A characteristic polynomial for the quantum dimer model on a graph of eight sites and 14 bonds

The bonds ⟨ij⟩ are 1–2, 1–3, 1–4, 2–4, 2–5, 3–4, 3–6, 4–5, 4–6, 4–7, 5–7, 5–8, 6–7, 7–8. The states are the coverings of all sites by disjoint bonds. Each way of re-pairing two dimers has amplitude −t, and adds v to the energy of the covering that allows it. Enclose the lowest eigenvalue E₀ for
  (a) t = 1; v = −3
  (b) t = 3; v = 1
  (c) t = 2; v = 1

Bounds are rounded outwards (lower ones down, upper ones up). Percentages come from the rounded numbers as printed.

(a) No off-diagonal element is positive, so by Perron–Frobenius some ground state is nonnegative and has every symmetry. Up to the site permutation (1 3)(2 6)(5 7), the amplitudes (with their weights) are ψ₁ on [1–2 3–4 5–8 6–7] (2), ψ₂ on [1–2 3–6 4–5 7–8] (2), ψ₃ on [1–3 2–4 5–8 6–7] (2). The weight w counts the configurations that share an amplitude. H is symmetric for the squared norm Σ wψ², and ⟨H⟩ = Σ wψ(Hψ)/Σ wψ². On the amplitudes, H acts as
  (Hψ)₁ = −6ψ₁ − ψ₂ − ψ₃
  (Hψ)₂ = −ψ₁ − 7ψ₂
  (Hψ)₃ = −ψ₁ − 3ψ₃
The sums of the principal minors, size by size, are −6 − 7 − 3 = −16; 41 + 17 + 21 = 79; −116. So q(x) = det(x − H) = x³ + 16x² + 79x + 116.

Expand about a whole number just below the spectrum: q(−8 + u) = u³ − 8u² + 15u − 4. The roots u are real because H is Hermitian, and positive because the signs alternate. With cₖ the coefficient of uᵏ, Σ 1/u = −c₁/c₀ and Σ 1/u² = (c₁² − 2c₀c₂)/c₀², and each sum exceeds the term of the lowest root. Σ 1/u = 15/4 gives E₀ ≥ −7.7334 (Newton's step), and Σ 1/u² = (15² − 2·4·8)/4² gives E₀ ≥ −8 + 4/√161 ≥ −7.6848. The quotient of the sums is a weighted mean of the roots, so E₀ ≤ −8 + 15·4/161 ≤ −7.6273. The trial state ψ = (4, 6, 1) has Hψ = (−31, −46, −7) and ⟨H⟩ = (−248 − 552 − 14)/(32 + 72 + 2) = −407/53 ≤ −7.6792.

Hence −7.6848 ≤ E₀ ≤ −7.6792, a gap of 0.33% of the trial energy's depth below the best unsymmetrized configuration (at −6). Numerically (uncertified) E₀ ≈ −7.68133, so the lower bound has 62% of the slack.

(b) Now
  (Hψ)₁ = 2ψ₁ − 3ψ₂ − 3ψ₃
  (Hψ)₂ = −3ψ₁ − ψ₂
  (Hψ)₃ = −3ψ₁ + ψ₃
The minors add to 2 − 1 + 1 = 2; −11 − 7 − 1 = −19; −2. So q(x) = x³ − 2x² − 19x + 2.

Now q(−4 + u) = u³ − 14u² + 45u − 18. Σ 1/u = 5/2 gives E₀ ≥ −3.6000, and Σ 1/u² = (45² − 2·18·14)/18² gives E₀ ≥ −4 + 18/√1521 ≥ −3.5385. Their quotient gives E₀ ≤ −4 + 45·18/1521 ≤ −3.4674. The trial state ψ = (6, 7, 4) has Hψ = (−21, −25, −14) and ⟨H⟩ = (−252 − 350 − 112)/(72 + 98 + 32) = −357/101 ≤ −3.5346.

Hence −3.5385 ≤ E₀ ≤ −3.5346, a gap of 0.086% of the trial energy's depth below the best unsymmetrized configuration (at 1). Numerically E₀ ≈ −3.53495, so the lower bound has 91% of the slack.

(c) Now
  (Hψ)₁ = 2ψ₁ − 2ψ₂ − 2ψ₃
  (Hψ)₂ = −2ψ₁
  (Hψ)₃ = −2ψ₁ + ψ₃
The minors add to 2 + 1 = 3; −4 − 2 = −6; −4. So q(x) = x³ − 3x² − 6x + 4.

Now q(−2 + u) = u³ − 9u² + 18u − 4. Σ 1/u = 9/2 gives E₀ ≥ −1.7778, and Σ 1/u² = (18² − 2·4·9)/4² gives E₀ ≥ −2 + 4/√252 ≥ −1.7481. Their quotient gives E₀ ≤ −2 + 18·4/252 ≤ −1.7142. The trial state ψ = (7, 8, 5) has Hψ = (−12, −14, −9) and ⟨H⟩ = (−168 − 224 − 90)/(98 + 128 + 50) = −241/138 ≤ −1.7463.

Hence −1.7481 ≤ E₀ ≤ −1.7463, a gap of 0.066% of the trial energy's depth below the best unsymmetrized configuration (at 1). Numerically E₀ ≈ −1.74657, so the lower bound has 85% of the slack.